Binary alloy on the body-centred tetragonal lattice, with V₁, V₂, V₄, W₁ and W₂

The infinite body-centred tetragonal lattice consists of the integer points (x, y, z) with all three coordinates even or all odd, with metric R² = x² + y² + 3z². Each site has an occupation n = 0 or 1, and H = Σ V nᵢnⱼ + Σ W nᵢnⱼnₖ, counting each pair once, with couplings labelled by symmetry class. A solute atom has n = 1, and a host atom n = 0. W₁ acts on every image of the triangle (0,0,0), (2,0,0), (1,1,1) (8 per site). W₂ acts on every image of the right triangle (0,0,0), (2,0,0), (0,2,0) (4 per site).

class | R² | example | pairs per site
1 | 4 | (0,0,0) to (2,0,0) | 2
2 | 5 | (0,0,0) to (1,1,1) | 4
4 | 12 | (0,0,0) to (0,0,2) | 1

Bound the least energy per site E₀ at each concentration θ from 0 to 1, for (V₁, V₂, V₄, W₁, W₂) = (12, 10, 2, 3, −3), (12, 9, −1, 1, −2), (10, 5, −8, 1, −1), (20, −15, −4, 8, 1) and (8, 7, 1, 3, 1).

With spatial averages θ = ⟨n⟩, P = ⟨nᵢnⱼ⟩ and T = ⟨nᵢnⱼnₖ⟩, the energy per site is E = 2V₁P₁ + 4V₂P₂ + V₄P₄ + 8W₁T₁ + 4W₂T₂. An inequality that holds in every state of a small cluster can be averaged over all the cluster's symmetry images. That makes it a linear constraint on these moments in any configuration, periodic or not. Below, a, b, c, … are the values on a cluster's sites, in order, and brackets give the classes of their pairs. Coexisting domains of two structures attain the chord between their points (θ, E). Kanamori's method proves a chord to be E₀ by writing E minus the chord as a sum of nonnegative terms.

For (12, 10, 2, 3, −3), E = 24P₁ + 40P₂ + 2P₄ + 24T₁ − 12T₂. A search of periodic cells suggests these structures, with moments (θ, P₁, P₂, P₄, T₁, T₂):
I: the pure host; (0, 0, 0, 0, 0, 0); E = 0
II: solute atoms only where x + y + z ≡ 0 mod 4 (4-site cell, space group I4/mmm); (1/4, 0, 0, 0, 0, 0); E = 0
III: solute atoms only where x ≡ 0 mod 2 (2-site cell, space group P4/mmm); (1/2, 1/2, 0, 1/2, 0, 1/2); E = 7
IV: host atoms only where x + y + z ≡ 0 mod 4 (4-site cell, space group I4/mmm); (3/4, 1/2, 1/2, 1/2, 1/4, 1/2); E = 33
V: the pure solute; (1, 1, 1, 1, 1, 1); E = 78

On the right triangle a (0,0,0), b (2,0,0), c (0,2,0) [ab, ac in class 1; abc in T₂], ⟨ab(1−c) + ac(1−b)⟩ = 2P₁ − 2T₂, so L₁ = P₁ − T₂ ≥ 0.
Chord I–II is exact, as E = 12L₁ + 12P₁ + 40P₂ + 2P₄ + 24T₁ ≥ 0.
On the tetrahedron a (1,1,−1), b (0,0,0), c (2,0,0), d (1,1,1) [bc in class 1; ab, ac, bd, cd in 2; ad in 4], the integer N = a+b+c+d has ⟨N⟩ = 4θ and ⟨N²⟩ = 4θ + 2P₁ + 8P₂ + 2P₄, so (N−1)(N−2) ≥ 0 gives L₂ = 1 − 4θ + P₁ + 4P₂ + P₄ ≥ 0.
On the tetrahedron a (0,0,0), b (2,0,0), c (1,−1,1), d (1,1,1) [ab, cd in 1; ac, ad, bc, bd in 2], N = a+b+c+d has ⟨N⟩ = 4θ and ⟨N²⟩ = 4θ + 4P₁ + 8P₂, so (N−1)(N−2) ≥ 0 gives L₃ = 1 − 4θ + 2P₁ + 4P₂ ≥ 0.
Chord II–III is exact, as E − (28θ − 7) = 12L₁ + 2L₂ + 5L₃ + 12P₂ + 24T₁ ≥ 0.
On (0,0,0), (1,1,1) [in class 2], L₄ = ⟨(1−a)(1−b)⟩ = 1 − 2θ + P₂ ≥ 0.
On (0,0,0), (2,0,0), (1,1,1) [ab in 1; ac, bc in 2; abc in T₁], L₅ = ⟨(1−a)(1−b)(1−c)⟩ = 1 − 3θ + P₁ + 2P₂ − T₁ ≥ 0.
On the sites of L₂, N = a+b+c+d has ⟨N⟩ = 4θ and ⟨N²⟩ = 4θ + 2P₁ + 8P₂ + 2P₄, so (N−2)(N−3) ≥ 0 gives L₆ = 3 − 8θ + P₁ + 4P₂ + P₄ ≥ 0.
On the tetrahedron a (0,0,0), b (2,0,0), c (1,−1,1), d (1,1,1), add these lines, whose means follow the arrows:
  a + b + c + d → 4θ
  −2(ab + cd) → −4P₁
  −2(ac + ad + bc + bd) → −8P₂
  3(abc + abd + acd + bcd) → 12T₁
Over 2⁴ states the least sum is 0, so L₇ = θ − P₁ − 2P₂ + 3T₁ ≥ 0.
Chord III–IV is exact, as E − (104θ − 45) = 12L₁ + 12L₄ + 27L₅ + 2L₆ + 17L₇ ≥ 0.
On (0,0,0), (0,0,2) [in class 4], L₈ = ⟨(1−a)(1−b)⟩ = 1 − 2θ + P₄ ≥ 0.
On (0,0,0), (2,0,0), (1,1,1) [ac, bc in class 2; abc in T₁], L₉ = ⟨c(1−a)(1−b)⟩ = θ − 2P₂ + T₁ ≥ 0.
Chord IV–V is exact, as E − (180θ − 102) = 12L₁ + 88L₄ + 12L₅ + 2L₈ + 36L₉ ≥ 0.

The formation energies E − 78θ are −39/2 (II), −32 (III) and −51/2 (IV). A linear program at fixed θ also bounds E₀, starting from the range that the one-site moment leaves each term alone (Fréchet's inequalities). The table gives its bound at the θ of II, III and IV as larger clusters are admitted, and the worst gap there, relative to the 11 by which III beats a random arrangement with the same θ, which has E = 18.

θ | 1/4 | 1/2 | 3/4 | gap
each term alone (Fréchet) | −3 | −6 | 30 | 118%
plus L on ≤ 3 sites | 0 | 6 | 33 | 9.1%
plus L on ≤ 4 sites | 0 | 7 | 33 | 0

For (12, 9, −1, 1, −2), E = 24P₁ + 36P₂ − P₄ + 8T₁ − 8T₂. The candidates are:
I: θ = 0, E = 0
VI: solute atoms only at (0,0,0), with periods (2,2,0), (2,−2,0), (0,0,2) (4-site cell, space group P4/mmm); (1/4, 0, 0, 1/4, 0, 0); E = −1/4
III: θ = 1/2, E = 15/2
VII: host atoms only at (0,0,0), with periods (2,2,0), (2,−2,0), (0,0,2) (4-site cell, space group P4/mmm); (3/4, 1/2, 1/2, 3/4, 1/4, 1/2); E = 109/4
V: θ = 1, E = 59

On the sites of L₈, L₁₀ = ⟨b(1−a)⟩ = θ − P₄ ≥ 0.
Chord I–VI is exact, as E + θ = 8L₁ + L₁₀ + 16P₁ + 36P₂ + 8T₁ ≥ 0.
Chord VI–III is exact, as E − (31θ − 8) = 8L₁ + 8L₃ + L₁₀ + 4P₂ + 8T₁ ≥ 0.
Chord III–VII is exact, as E − (79θ − 32) = 8L₁ + 4L₄ + 28L₅ + 12L₇ + L₁₀ ≥ 0.
Chord VII–V is exact, as E − (127θ − 68) = 8L₁ + 52L₄ + 16L₅ + 24L₉ + L₁₀ ≥ 0.
The formation energies E − 59θ are −15 (VI), −22 (III) and −17 (VII). At θ = 1/2 the linear program's bound, with Fréchet's inequalities always kept, drops from 15/2 to 9/2 without L₁. No other single L matters there.

For (10, 5, −8, 1, −1), E = 20P₁ + 20P₂ − 8P₄ + 8T₁ − 4T₂. The candidates are:
I: θ = 0, E = 0
VI: θ = 1/4, E = −2
VIII: solute atoms only where x − y ≡ 0 mod 4 (2-site cell, space group Cmmm); (1/2, 0, 1/4, 1/2, 0, 0); E = 1
VII: θ = 3/4, E = 14
V: θ = 1, E = 36

Chord I–VI is exact, as E + 8θ = 4L₁ + 8L₁₀ + 16P₁ + 20P₂ + 8T₁ ≥ 0.
Chord VI–VIII is exact, as E − (12θ − 5) = 4L₁ + 5L₃ + 8L₁₀ + 6P₁ + 8T₁ ≥ 0.
Chord VIII–VII is exact, as E − (52θ − 25) = 4L₁ + 25L₅ + 9L₇ + 6L₉ + 8L₁₀ ≥ 0.
Chord VII–V is exact, as E − (88θ − 52) = 4L₁ + 36L₄ + 16L₅ + 24L₉ + 8L₁₀ ≥ 0.
The formation energies E − 36θ are −11 (VI), −17 (VIII) and −13 (VII). At θ = 1/2 the linear program's bound drops from 1 to −1 without L₁. No other single L matters there.

For (20, −15, −4, 8, 1), E = 40P₁ − 60P₂ − 4P₄ + 64T₁ + 4T₂. The candidates are:
I: θ = 0, E = 0
VIII: θ = 1/2, E = −17
IX: host atoms only where 2x + y ≡ 0, 1 mod 6 (6-site cell, space group Cmcm); (2/3, 1/3, 5/12, 2/3, 1/6, 1/6); E = −3
X: host atoms only where 3x − y ≡ 0 mod 8 (4-site cell, space group Immm); (3/4, 1/2, 1/2, 3/4, 1/4, 3/8); E = 9/2
XI: host atoms only where 2x + y ≡ 0 mod 5 (5-site cell, space group I4/m); (4/5, 3/5, 3/5, 4/5, 2/5, 2/5); E = 12
V: θ = 1, E = 44

Chord I–VIII is exact, as E + 34θ = 30L₉ + 4L₁₀ + 40P₁ + 34T₁ + 4T₂ ≥ 0.
On the square a (0,0,0), b (2,0,0), c (0,2,0), d (2,2,0), add:
  −(a + b + c + d) → −4θ
  abc + abd + acd + bcd → 4T₂
Over 2⁴ states the least sum is −2, so L₁₁ = 1 − 2θ + 2T₂ ≥ 0.
Chord VIII–IX is exact, as E − (84θ − 59) = 57L₅ + 17L₇ + 70L₉ + 4L₁₀ + 2L₁₁ ≥ 0.
On a (0,0,0), b (2,0,0), c (0,2,0), d (2,2,0), e (1,1,1), add:
  2e + a + b + c + d → 6θ
  −2(ab + ac + bd + cd) → −8P₁
  −2(ae + be + ce + de) → −8P₂
  2(abe + ace + bde + cde) → 8T₁
  abc + abd + acd + bcd → 4T₂
Over 2⁵ states the least sum is 0, so L₁₂ = 3θ − 4P₁ − 4P₂ + 4T₁ + 2T₂ ≥ 0.
Chord IX–X is exact, as E − (90θ − 63) = 63L₅ + 15L₇ + 74L₉ + 4L₁₀ + 2L₁₂ ≥ 0.
Chord X–XI is exact, as E − (150θ − 108) = 60L₄ + 48L₅ + 104L₉ + 4L₁₀ + 2L₁₂ ≥ 0.
On the sites of L₁, L₁₃ = ⟨a(1−b)(1−c)⟩ = θ − 2P₁ + T₂ ≥ 0.
Chord XI–V is exact, as E − (160θ − 116) = 68L₄ + 48L₅ + 112L₉ + 4L₁₀ + 4L₁₃ ≥ 0.
The formation energies E − 44θ are −39 (VIII), −97/3 (IX), −57/2 (X) and −116/5 (XI). At θ = 1/2 the linear program's bound drops from −17 to −64/3 without L₉. No other single L matters there.

For (8, 7, 1, 3, 1), E = 16P₁ + 28P₂ + P₄ + 24T₁ + 4T₂. The candidates are:
I: θ = 0, E = 0
II: θ = 1/4, E = 0
XII: solute atoms only where x + y + z ≡ 0, 1 mod 4 (4-site cell, space group I4₁/amd); (1/2, 0, 1/4, 0, 0, 0); E = 7
XIII: host atoms only where x + y + z ≡ 0 mod 3 (3-site cell, space group C2/m); (2/3, 1/3, 5/12, 1/3, 1/6, 1/6); E = 22
X: θ = 3/4, E = 121/4
XI: θ = 4/5, E = 192/5
XIV: host atoms only where 3x + 2y + 3z ≡ 0 mod 12 (6-site cell, space group C2/m); (5/6, 2/3, 2/3, 2/3, 1/2, 1/2); E = 44
V: θ = 1, E = 73

Chord I–II is exact, as E = 16P₁ + 28P₂ + P₄ + 24T₁ + 4T₂ ≥ 0.
Chord II–XII is exact, as E − (28θ − 7) = 7L₃ + 2P₁ + P₄ + 24T₁ + 4T₂ ≥ 0.
Chord XII–XIII is exact, as E − (90θ − 38) = 33L₅ + L₆ + 18L₇ + 3L₉ + 2L₁₁ ≥ 0.
On the octahedron a (1,1,−1), b (0,0,0), c (2,0,0), d (0,2,0), e (2,2,0), f (1,1,1), add:
  3(b + c + d + e) → 12θ
  −4(bc + bd + ce + de) → −16P₁
  −2(ab + ac + ad + ae + bf + cf + df + ef) → −16P₂
  2af → 2P₄
  2(abc + abd + ace + ade + bcf + bdf + cef + def) → 16T₁
  bcd + bce + bde + cde → 4T₂
Over 2⁶ states the least sum is 0, so L₁₄ = 6θ − 8P₁ − 8P₂ + P₄ + 8T₁ + 2T₂ ≥ 0.
Chord XIII–X is exact, as E − (99θ − 44) = 44L₅ + 16L₇ + 8L₉ + L₁₂ + L₁₄ ≥ 0.
Chord X–XI is exact, as E − (163θ − 92) = 60L₄ + 32L₅ + 40L₉ + L₁₀ + 2L₁₄ ≥ 0.
Chord XI–XIV is exact, as E − (168θ − 96) = 68L₄ + 28L₅ + 44L₉ + 2L₁₃ + L₁₄ ≥ 0.
Chord XIV–V is exact, as E − (174θ − 101) = 76L₄ + 24L₅ + L₈ + 48L₉ + 4L₁₃ ≥ 0.
The formation energies E − 73θ are −73/4 (II), −59/2 (XII), −80/3 (XIII), −49/2 (X), −20 (XI) and −101/6 (XIV).

The searches whose results were kept took 0.3 s, with candidate clusters and inequalities already listed.